The 2pπ level of CH⁶⁺ at R = 4 bohr

An electron in ℝ³ has H = −½Δ − 6/r_A − 1/r_B in atomic units, with A and B fixed 4 apart. In ξ = (r_A+r_B)/4 and η = (r_B−r_A)/4, 2pπ has axial angular momentum m = 1, no node in ξ and no node in η. We enclose the 2pπ eigenvalue E.

Bounds are rounded outwards (lower ones down, upper ones up). Gaps and percentages come from the printed numbers, unless stated otherwise.

At R = 0 the level is the 2p state of charge 7, at −49/8. At large R, 2pπ becomes A's n = 2 parabolic state with n₁ = 0, n₂ = 0, at −9/2. The multipole series −9/2 − 1/R + 1/(6R³) estimates −4.74740, without proof.

With E = −(1/8)p², 2r_Ar_B(H−E) splits into
X = −∂(ξ²−1)∂ + 1/(ξ²−1) + p²(ξ²−1) − 28ξ on ξ > 1 and Y = −∂(1−η²)∂ + 1/(1−η²) + p²(1−η²) − 20η on |η| < 1.
Let α be X's lowest eigenvalue, and β Y's lowest. Both grow with p, and they cancel at the p of 2pπ. So any p and λ with α ≥ λ ≥ −β prove E ≥ −(1/8)p², and the reverse inequalities prove the reverse.

For a lower bound take p = 6.2 and λ = −5.9, and put ν = 28/2p = 70/31 and x = 12.4(ξ−1). Expand in Laguerre functions, f = √x e^(−x/2) Σ cₖLₖ⁽¹⁾(x), whose squared norms go as the binomials C(k+1,1). X is the diagonal 24.8(k+1) − ν(ν−1) − 28, plus D†D with D = x d/dx + x/2 − 39/31, minus 6.2/(x+24.8). D†D is a sum of squares that link neighbouring k. The last term is −1/4 plus more squares, since f²x/(x+24.8) is the minimum of (f−d)² + xd²/24.8 over a second series d with coefficients dₖ. Dropping the squares that reach k ≥ 2 can only lower X + 5.9. It leaves a diagonal tail ≥ 49.2 and this form, exact in the proof and rounded here:
−0.3908c₀² + 48.82c₁² + (0.7581c₀ + 2c₁)² + 0.25(c₀ − d₀)² + 0.5(c₁ − d₁)² + 0.02016(d₀ − d₁)².
Gaussian elimination, here and below on the exact form, gives the pivots 0.270 (d₀), 0.203 (c₀), 0.517 (d₁), 41.7 (c₁). Each negative one counts an eigenvalue under λ, and with no negative pivot, α ≥ −5.9.

On series Σ (2l+1)uₗPₗ⁽¹⁾(η) of associated Legendre functions, Y − 5.9 has the form Σ C(l+1,2)[(2l+1)(l²+l−25.9)uₗ² + 20(l+2)(uₗ−uₗ₊₁)² + 38.44(l+2)(l+3)(uₗ−uₗ₊₂)²/(2l+3)]. Dropping the squares that reach l ≥ 9 leaves a tail ≥ 64.1 and this symmetric 8×8 band matrix:
l | diagonal | to l+1 | to l+2 | pivot
1 | 80.56 | −60 | −92.26 | 80.6
2 | 331.0 | −240 | −329.5 | 286
3 | 1117 | −600 | −768.8 | 679
4 | 3066 | −1200 | −1468 | 1342
5 | 7229 | −2100 | −2484 | 2479
6 | 15198 | −3360 | −3875 | 5075
7 | 23526 | −5040 | – | 8539
8 | 37128 | – | – | 19689
With no negative pivot, β ≥ 5.9 and E ≥ −(1/8)(6.2)² ≥ −4.805.

For an upper bound keep every square, but set the coefficients with k ≥ 2 or l ≥ 9 to zero, which can only raise α and β. At p = 6.15, λ = −5.9 and ν = 280/123, X + 5.9 gives
−0.6557c₀² + 47.89c₁² + (0.7764c₀ + 2c₁)² + 2(−0.2236c₁)² + 0.25(c₀ − d₀)² + 0.5(c₁ − d₁)² + 0.02033(d₀ − d₁)² + 0.06098d₁²,
which is about −0.033 at (d₀, c₀, d₁, c₁) = (1, 1, 0, 0), so α < −5.9. Y − 5.9 gives Σ C(l+1,2)[(2l+1)(l²+l−25.9)uₗ² + 20(l+2)(uₗ−uₗ₊₁)² + 37.8225(l+2)(l+3)(uₗ−uₗ₊₂)²/(2l+3)], which is about −7955 at (u₁, u₂, u₃, u₄, u₅, u₆, u₇, u₈) = (200, 140, 83, 42, 19, 7, 3, 1). So β < 5.9 and E < −4.727.

Keeping N Laguerre and L Legendre terms, and tuning p, gives these bounds on E. The spreads are the distances between the two bounds on α, and on β, at the true p.
N | L | α spread | β spread | lower | upper | gap/(−E) | time
0 | 0 | – | – | −16.9 | none | – | 5 ms
2 | 2 | 9×10⁻⁵ | 36 | −14.7 | −3.0 | 246% | 8 ms
2 | 4 | 9×10⁻⁵ | 14 | −9.08 | −4.33 | 100% | 6 ms
2 | 6 | 9×10⁻⁵ | 2 | −5.20 | −4.70 | 11% | 6 ms
2 | 8 | 9×10⁻⁵ | 0.07 | −4.760 | −4.746 | 0.29% | 5 ms
2 | 10 | 9×10⁻⁵ | 0.001 | −4.74781 | −4.74760 | 0.0044% | 7 ms
2 | 12 | 9×10⁻⁵ | 6×10⁻⁶ | −4.747636 | −4.747617 | 0.00040% | 7 ms
3 | 12 | 3×10⁻⁷ | 6×10⁻⁶ | −4.7476206 | −4.7476192 | 2.9×10⁻⁵% | 7 ms
3 | 14 | 3×10⁻⁷ | 2×10⁻⁸ | −4.747619387 | −4.747619332 | 1.2×10⁻⁶% | 8 ms
The first row, with no squares, solves 4p + 14/p − 196/p² = 46.25. With long cuts but one whole group of squares omitted, the bound is −10.7 without p²(1−η²) (125% too low), −5.39 without 20(1−η) (14% too low), −4.845 without D†D (2.1% too low) and −4.7512 without the differences of the dₖ (0.075% too low). The estimate −4.74740 was 0.0046% too high.

Uncertified, the eigenfunctions of X and Y for 2pπ have ⟨ξ⟩ = 1.172, ⟨ξ²⟩ = 1.388, ⟨η⟩ = 0.840 and ⟨η²⟩ = 0.718. So ⟨1/r_A⟩ = (1/2)(1.172 + 0.840)/(1.388 − 0.718) = 1.50, ⟨1/r_B⟩ = (1/2)(1.172 − 0.840)/(1.388 − 0.718) = 0.248. Their unrounded values give ⟨−½Δ⟩ = 4.50 and, by the virial theorem, dE/dR = 0.061.

Changing B's charge at R = 4, cuts that reach a gap of 0.01% before rounding give:
Z_B | p | N | L | E
0 | 6.0 | 2 | 10 | [−4.5002, −4.4999]
0.25 | 6.0 | 2 | 10 | [−4.5621, −4.5618]
0.5 | 6.1 | 2 | 10 | [−4.6240, −4.6237]
0.75 | 6.1 | 2 | 10 | [−4.6859, −4.6856]
1 | 6.2 | 2 | 10 | [−4.7479, −4.7476]
1.25 | 6.2 | 2 | 10 | [−4.8098, −4.8095]
1.5 | 6.2 | 2 | 10 | [−4.8718, −4.8715]
The lowest m = 1 level is concave in Z_B, with slope −⟨1/r_B⟩, so the chords beside 1 prove 0.246 ≤ ⟨1/r_B⟩ ≤ 0.249.